Critical couplings of the tail 1/r⁴ − 1/r⁵ outside a hard core, from Birman–Schwinger traces

In the continuum in three dimensions, H = −∇² − g v(r) (ħ = 1, mass ½), with v(r) = 1/r⁴ − 1/r⁵ outside a hard core at r = 1, where the wavefunction vanishes. Bound states with ℓ = 0 appear at couplings g₁ < g₂ < …. Bound the first two from the sums Tₙ = Σⱼ gⱼ⁻ⁿ, then repeat for ℓ = 1 and for ℓ = 2.

Bounds are rounded outwards (lower ones down, upper ones up). Percentages come from the printed numbers.

At zero energy the decaying radial function is f/r, with f″ = −g v f and f(∞) = 1. It fits the core when the Jost function D(g) = f(1) vanishes. In f = Σ(−g)ⁿfₙ, with f₀ = 1, the step from v fₙ to fₙ₊₁ turns r^(−p) into r^(2−p)/((p − 2)(p − 1)). With D = Σ(−g)ⁿdₙ:

v f₀ = 1/r⁴ − 1/r⁵
f₁ = 1/(6r²) − 1/(12r³)
d₁ = 1/6 − 1/12 = 1/12 ≈ 0.08333333
v f₁ = 1/(6r⁶) − 1/(4r⁷) + 1/(12r⁸)
f₂ = 1/(120r⁴) − 1/(120r⁵) + 1/(504r⁶)
d₂ = 1/120 − 1/120 + 1/504 = 1/504 ≈ 0.001984127
v f₂ = 1/(120r⁸) − 1/(60r⁹) + 13/(1260r¹⁰) − 1/(504r¹¹)
f₃ = 1/(5040r⁶) − 1/(3360r⁷) + 13/(90720r⁸) − 1/(45360r⁹)
d₃ = 1/5040 − 1/3360 + 13/90720 − 1/45360 = 1/45360 ≈ 0.00002204586
v f₃ = 1/(5040r¹⁰) − 1/(2016r¹¹) + 1/(2268r¹²) − 1/(6048r¹³) + 1/(45360r¹⁴)
f₄ = 1/(362880r⁸) − 1/(181440r⁹) + 1/(249480r¹⁰) − 1/(798336r¹¹) + 1/(7076160r¹²)
d₄ = 1/362880 − 1/181440 + 1/249480 − 1/798336 + 1/7076160 = 1/7076160 ≈ 1.413196×10⁻⁷
d₅ = 1/1698278400, d₆ = 1/580811212800

Decimals are shown rounded, and later steps use unrounded values. D is the determinant Π(1 − g/gⱼ) of a positive kernel, so T₁ = d₁, T₂ = d₁T₁ − 2d₂, and so on by Newton's identities:

T₂ = 1/144 − 1/252 = 1/336 ≈ 0.002976190
T₃ = 1/4032 − 1/6048 + 1/15120 = 1/6720 ≈ 0.0001488095
T₄ = 1/80640 − 1/169344 + 1/544320 − 1/1769040 = 19/2446080 ≈ 7.767530×10⁻⁶
T₅ ≈ 4.088174×10⁻⁷, T₆ ≈ 2.155513×10⁻⁸

Positivity means Tₙ^(−1/n) < g₁ < Tₙ₋₁/Tₙ. By Bonferroni's inequalities, the first zero of D cut off at order n is a lower bound for odd n and an upper one for even n. A validated node count gives 18.956265 < g₁ < 18.956266, and brackets give each printed bound's relative error, from the middle of that interval.

n | Tₙ^(−1/n) | Tₙ₋₁/Tₙ | zero at order n
1 | 12.0 (37%) | none | 12.0 (37%)
2 | 18.33 (3.3%) | 28.0 (48%) | none
3 | 18.870 (0.46%) | 20.0 (5.5%) | 18.43 (2.8%)
4 | 18.942 (0.075%) | 19.16 (1.1%) | 19.006 (0.26%)
5 | 18.9537 (0.014%) | 19.000 (0.23%) | 18.9535 (0.015%)
6 | 18.95577 (0.0026%) | 18.9662 (0.052%) | 18.95638 (0.00060%)

Four traces also define a 2×2 Ritz problem, (T₁ − gT₂)(T₃ − gT₄) = (T₂ − gT₃)², or g² − 210g + 3640 = 0. Its roots G₁ ≈ 19.064 and G₂ ≈ 190.94 give g₁ ≤ 19.07, 1.8 times closer than T₃/T₄, and g₂ ≤ 191. Taking G₂⁻⁴ ≈ 7.52×10⁻¹⁰ out of T₄ raises that trace's bound from 18.94214 to g₁ ≥ 18.94260, which removes 3.3% of its error. Taking G₁⁻² ≈ 0.0027515 out of T₂ gives g₂ ≥ 66.7, which is 19% below the node count's g₂ ≈ 81.887.

For ℓ = 1, the divisor is (p − 2)(p + 1):
v f₀ = 1/r⁴ − 1/r⁵
f₁ = 1/(10r²) − 1/(18r³)
d₁ = 1/10 − 1/18 = 2/45 ≈ 0.04444444
v f₁ = 1/(10r⁶) − 7/(45r⁷) + 1/(18r⁸)
f₂ = 1/(280r⁴) − 7/(1800r⁵) + 1/(972r⁶)
d₂ = 1/280 − 7/1800 + 1/972 = 121/170100 ≈ 0.0007113463
v f₂ = 1/(280r⁸) − 47/(6300r⁹) + 239/(48600r¹⁰) − 1/(972r¹¹)
f₃ = 1/(15120r⁶) − 47/(441000r⁷) + 239/(4276800r⁸) − 1/(104976r⁹)
d₃ = 1/15120 − 47/441000 + 239/4276800 − 1/104976 ≈ 5.918519×10⁻⁶
d₄ ≈ 3.023659×10⁻⁸
T₂ = 4/2025 − 121/85050 = 47/85050 ≈ 0.0005526161
T₃ = 47/1913625 − 121/3827250 + 167441/9430344000 = 100913/9430344000 ≈ 0.00001070088
T₄ ≈ 4.755948×10⁻⁷ − 3.931014×10⁻⁷ + 2.630453×10⁻⁷ − 1.209464×10⁻⁷ ≈ 2.245923×10⁻⁷
Then g² − 423.5962g + 17722.05 = 0, so 45.93 ≤ g₁ ≤ 47.07 and, from T₂, 99 ≤ g₂ ≤ 377.

For ℓ = 2, the divisor is (p − 2)(p + 3):
v f₀ = 1/r⁴ − 1/r⁵
f₁ = 1/(14r²) − 1/(24r³)
d₁ = 1/14 − 1/24 = 5/168 ≈ 0.02976190
v f₁ = 1/(14r⁶) − 19/(168r⁷) + 1/(24r⁸)
f₂ = 1/(504r⁴) − 19/(8400r⁵) + 1/(1584r⁶)
d₂ = 1/504 − 19/8400 + 1/1584 = 7/19800 ≈ 0.0003535354
v f₂ = 1/(504r⁸) − 107/(25200r⁹) + 401/(138600r¹⁰) − 1/(1584r¹¹)
f₃ = 1/(33264r⁶) − 107/(2116800r⁷) + 401/(14414400r⁸) − 1/(199584r⁹)
d₃ = 1/33264 − 107/2116800 + 401/14414400 − 1/199584 = 211/90810720 ≈ 2.323514×10⁻⁶
d₄ ≈ 9.773830×10⁻⁹
T₂ = 25/28224 − 7/9900 = 1387/7761600 ≈ 0.0001787003
T₃ = 1387/260789760 − 1/95040 + 211/30270240 = 1997/1130088960 ≈ 1.767118×10⁻⁶
T₄ ≈ 5.259278×10⁻⁸ − 6.317686×10⁻⁸ + 6.915221×10⁻⁸ − 3.909532×10⁻⁸ ≈ 1.947281×10⁻⁸
Then g² − 738.6433g + 57853.45 = 0, so 84.65 ≤ g₁ ≤ 89.1 and, from T₃, 141 ≤ g₂ ≤ 650.

In these two cases node counts give g₁ ≈ 46.117 and 85.514, and g₂ ≈ 132.28 and 195.14, so g₂/g₁ goes from 4.32 to 2.87 and 2.28. Bargmann's 1/T₁ now falls short of g₁ by 51% and 61%, and T₂^(−1/2) by 7.8% and 13%. These intervals don't order the second ℓ = 0 level and the first ℓ = 2 level, which the node count puts at g ≈ 81.887 and 85.514.